Bottom of the lowest band, from local energies, in a triclinic lattice with space group P1̄

A particle in the infinite continuum has H = −∇² + V, where

V = −0.1 C₁ + 0.1 C₂ + 0.1 C₃
C₁ = cos x
C₂ = cos y
C₃ = cos(y − z)

The coordinates are the phases bᵢ·r of the cell's reciprocal basis, so ∇² = ∂x² + 0.5∂x∂y + 0.25∂x∂z + 1.25∂y² + 0.75∂y∂z + 1.5∂z², with energies in units of ħ²b₁²/2m. Reciprocal vectors G = (h, j, l) have integer entries, and |G|² = h² + 0.5hj + 0.25hl + 1.25j² + 0.75jl + 1.5l². Bound the least energy E₀, which is measured from V's mean.

Bounds are rounded outwards (lower ones down, upper ones up). Percentages come from the printed numbers.

Term by term, V ≥ v = −(0.1×1 + 0.1×1 + 0.1×1) = −0.3. To improve on E₀ ≥ −0.3, write H = (∇ + ∇S)†·(∇ + ∇S) + ε, with S real and periodic. Here ε = V + ∇²S − |∇S|² is the local energy of exp(−S). The first term is nonnegative and annihilates exp(−S), so min ε ≤ E₀ ≤ max ε (Barta).

Build S from C₁, C₂ and C₃. Each symmetrized wave C below has −∇²C = tC, so its coefficient in ∇Cᵢ·∇Cⱼ is that in CᵢCⱼ times (tᵢ + tⱼ − t)/2.

wave | t | size at most
C₁ | 1 | 1
C₂ | 1.25 | 1
C₃ | 2 | 1
C₄ = cos z | 1.5 | 1
C₅ = cos(x − y) | 1.75 | 1
C₆ = cos(x + y) | 2.75 | 1
C₇ = cos(x − y + z) | 2.75 | 1
C₈ = cos(x + y − z) | 3.25 | 1
C₉ = cos 2x | 4 | 1
C₁₀ = cos 2y | 5 | 1
C₁₁ = cos(2y − z) | 5 | 1
C₁₂ = cos(2y − 2z) | 8 | 1

C₁² = 1/2 + (1/2) C₉, so |∇C₁|² = 1/2 − (1/2) C₉
C₁C₂ = (1/2) C₅ + (1/2) C₆, so ∇C₁·∇C₂ = (1/8) C₅ − (1/8) C₆
C₁C₃ = (1/2) C₇ + (1/2) C₈, so ∇C₁·∇C₃ = (1/16) C₇ − (1/16) C₈
C₂² = 1/2 + (1/2) C₁₀, so |∇C₂|² = 5/8 − (5/8) C₁₀
C₂C₃ = (1/2) C₄ + (1/2) C₁₁, so ∇C₂·∇C₃ = (7/16) C₄ − (7/16) C₁₁
C₃² = 1/2 + (1/2) C₁₂, so |∇C₃|² = 1 − C₁₂

For S = s₁C₁ + s₂C₂ + s₃C₃, ε has mean −0.5 s₁² − 0.625 s₂² − s₃², and its terms include C₁ times −0.1 − s₁, C₂ times 0.1 − 1.25 s₂ and C₃ times 0.1 − 2 s₃.

The coefficients −0.1, 0.08 and 0.05 would make ∇²S cancel V. Taking just that, S = −0.1 C₁ + 0.08 C₂ + 0.05 C₃ gives
ε = −0.0115 − 0.0035 C₄ + 0.002 C₅ − 0.002 C₆ + 0.000625 C₇ − 0.000625 C₈ + 0.005 C₉ + 0.004 C₁₀ + 0.0035 C₁₁ + 0.0025 C₁₂.
The waves add up to at most 0.02375 in size, so E₀ ≥ −0.0353.

Tuned for the true minimum, S = −0.095 C₁ + 0.075 C₂ + 0.049 C₃ gives
ε = −0.010429125 − 0.005 C₁ + 0.00625 C₂ + 0.002 C₃ − 0.003215625 C₄ + 0.00178125 C₅ − 0.00178125 C₆ + 0.000581875 C₇ − 0.000581875 C₈ + 0.0045125 C₉ + 0.003515625 C₁₀ + 0.003215625 C₁₁ + 0.002401 C₁₂.
At (π/2, 3π/2, 0), ε ≈ −0.0320, and subdivision proves −0.0335 ≤ ε ≤ 0.014 everywhere.

Since min ε is concave in S, it can be maximized numerically, and then proved by subdivision. The listed waves join S in order of their terms' sizes in the last ε above. The shortfall is measured from the upper end of −0.0114717 ≤ E₀ ≤ −0.0114716, which Ritz's method and a Schur complement give in 520 fully symmetric functions (the ground state is positive, so it has that symmetry).

waves in S | rounded coefficients of C₁, C₂, C₃ | E₀ ≥ | relative shortfall | time
C₁, C₂ and C₃ | −0.095, 0.075, 0.049 | −0.0335 | 192% | 0.1 s
+ C₉, C₁₀ | −0.099, 0.079, 0.049 | −0.0219 | 91% | 0.1 s
+ C₄, C₁₁, C₁₂ | −0.100, 0.079, 0.050 | −0.0145 | 26% | 0.1 s
+ C₅, C₆, C₇, C₈ | −0.100, 0.080, 0.050 | −0.01230 | 7.2% | 0.2 s
+ 12 more from the previous row's ε | −0.100, 0.080, 0.050 | −0.01164 | 1.5% | 0.5 s
+ 24 more from the previous row's ε | −0.100, 0.080, 0.050 | −0.011484 | 0.11% | 3.7 s

The dual of the first row minimizes the energy over densities subject only to the uncertainty relation ⟨−∇²⟩ ≥ (1/4) ⟨C₁⟩²/⟨1/2 − (1/2) C₉⟩ and those for other mixtures of C₁, C₂ and C₃. These means are uncertified:

mean of | relaxed density | ground state
C₁ | 0.23 | 0.10
C₂ | −0.24 | −0.08
C₃ | −0.17 | −0.05
−∇² | 0.030 | 0.011

Second-order perturbation theory gives −0.1²×(1/2)/1 − 0.1²×(1/2)/1.25 − 0.1²×(1/2)/2 ≈ −0.01150, which is provably too low, by about 0.25% of |E₀|.